Glauber dynamics of the Ising model with mixed couplings on the square–octagon lattice

Every site of the square–octagon lattice (each site has 2 square bonds and 1 linking bond) has a spin + or −. A configuration's weight has a factor 3/5 per square bond with equal spins and 6 per linking bond with equal spins. At rate 1 each site is redrawn given the rest. Bound the generator's least nonzero decay rate Δ, for all large periodic systems whose sides are multiples of 6 cells.

All bounds and ranges are rounded outwards (lower limits down, upper ones up). The percentage width comes from the printed bounds.

Dobrushin's bound. A one-site difference between two coupled copies heals at rate 1. It spreads to a neighbour no faster than its influence, the total variation by which it changes that neighbour's law. So Δ ≥ 1 − Σ influence. Throughout, outside neighbours are treated as independent, even if shared or adjacent, which only adds cases. A site's law, as one neighbour (the partner) changes, with one row for each value of its odds:
other neighbours | odds +:− without the partner | P(+) if the partner is +, − | influence
square bond:
square +, linking + | 18:5 | 54/79, 6/7 | 96/553
square +, linking − | 1:10 | 3/53, 1/7 | 32/371
square −, linking + | 10:1 | 6/7, 50/53 | 32/371
square −, linking − | 5:18 | 1/7, 25/79 | 96/553
linking bond:
square ++ | 9:25 | 54/79, 3/53 | 2625/4187
square +− | 1:1 | 6/7, 1/7 | 5/7
square −− | 25:9 | 50/53, 25/79 | 2625/4187
Here 1 − (2·96/553 + 1·5/7) is about −0.061, so it fails.

Pairs. Minus the generator is a sum H of projectors hₓ = 1 − (conditional average over site x), which commute unless adjacent, so H² ≥ H + Σ{h,h′} over bonds. Also {h,h′} ≥ −c(h + h′), with c the two sites' maximal correlation given the rest. The largest distinct values:
bond | their odds without each other | joint weights | c²
square | 18:5, 18:5 | [[324,150], [150,25]] | 14400²/(474·175·474·175) = 9216/305809
linking | 1:1, 1:1 | [[6,1], [1,6]] | 35²/(7·7·7·7) = 25/49
So the largest c on each bond equals the largest influence, and this gains nothing on Dobrushin.

The coefficient of h may depend on the other sites, which h leaves alone. An exact check shows {h,h′} + ah + a′h′ ≥ 0 with these a, listed by the site's odds without its partner, for partner +, −:
square bond: 18:5 → 0.174, 0.174; 1:10 → 0.158, 0.082; 10:1 → 0.082, 0.158; 5:18 → 0.174, 0.174
linking bond: 9:25 → 0.623, 0.654; 25:9 → 0.654, 0.623; 1:1 → 0.715, 0.715
Over its bonds, a site's a add up to 2·0.174 + 0.623 = 0.971 amid square ++, linking +; 0.174 + 0.082 + 0.715 = 0.971 amid square +−, linking +; 2·0.158 + 0.654 = 0.97 amid square ++, linking −; 0.082 + 0.174 + 0.715 = 0.971 amid square +−, linking −; 2·0.158 + 0.654 = 0.97 amid square −−, linking +; 2·0.174 + 0.623 = 0.971 amid square −−, linking −. The largest possible sum is 0.971, so Δ ≥ 0.029.

Clusters. A semidefinite program shares the products in H² among the bonds and the connected sets of k sites, so that each set's Σb{h,h′} + Σah is ≥ 0 for every boundary. Then Δ ≥ 1 − Σa, summed over the sets that contain a site.
k | shapes | boundary cases | Δ ≥ (each a constant) | Δ ≥ (each a depends on the neighbours) | unknowns in the latter | seconds
2 | 2 | 16 | fails (≈ −0.061) | 0.0305 | 14 | 0.04
3 | 2 | 60 | 0.00712 | 0.0555 | 55 | 0.1
4 | 5 | 157 | 0.0559 | 0.0671 | 120 | 2
5 | 6 | 452 | 0.0584 | 0.0715 | 254 | 42
Without the positive products of non-neighbours, k = 5 gives 0.0579.

Upper bound. Δ ≤ ⟨H²⟩/⟨H⟩ for any test function. Take Σεₓuₓ, with u = 1, −1 on +, − and ε changing sign across square bonds only. With dₓ = hₓuₓ, the ratio is 1 + 2Σ_bonds Re(ε*ε′)⟨dd′⟩/Σ_sites |ε|²⟨d²⟩. Each average lies between its extremes over all boundary conditions of a surrounding patch:
patch | ⟨d²⟩ | ⟨dd′⟩ square | ⟨dd′⟩ linking | Δ ≤
6 sites (0.02 s) | 0.361 to 0.551 | 0.0394 to 0.0705 | −0.349 to −0.226 | 0.447
10 sites (0.04 s) | 0.395 to 0.514 | 0.0464 to 0.0624 | −0.329 to −0.253 | 0.328
14 sites (0.07 s) | 0.414 to 0.493 | 0.0475 to 0.0614 | −0.316 to −0.28 | 0.240
20 sites (1 s) | 0.433 to 0.467 | 0.0508 to 0.0589 | −0.307 to −0.288 | 0.166
Per cell, the last is 1 + (−8·0.0508 − 4·0.288)/(4·0.467). So 0.0715 ≤ Δ ≤ 0.166, a width of 57% of the upper bound.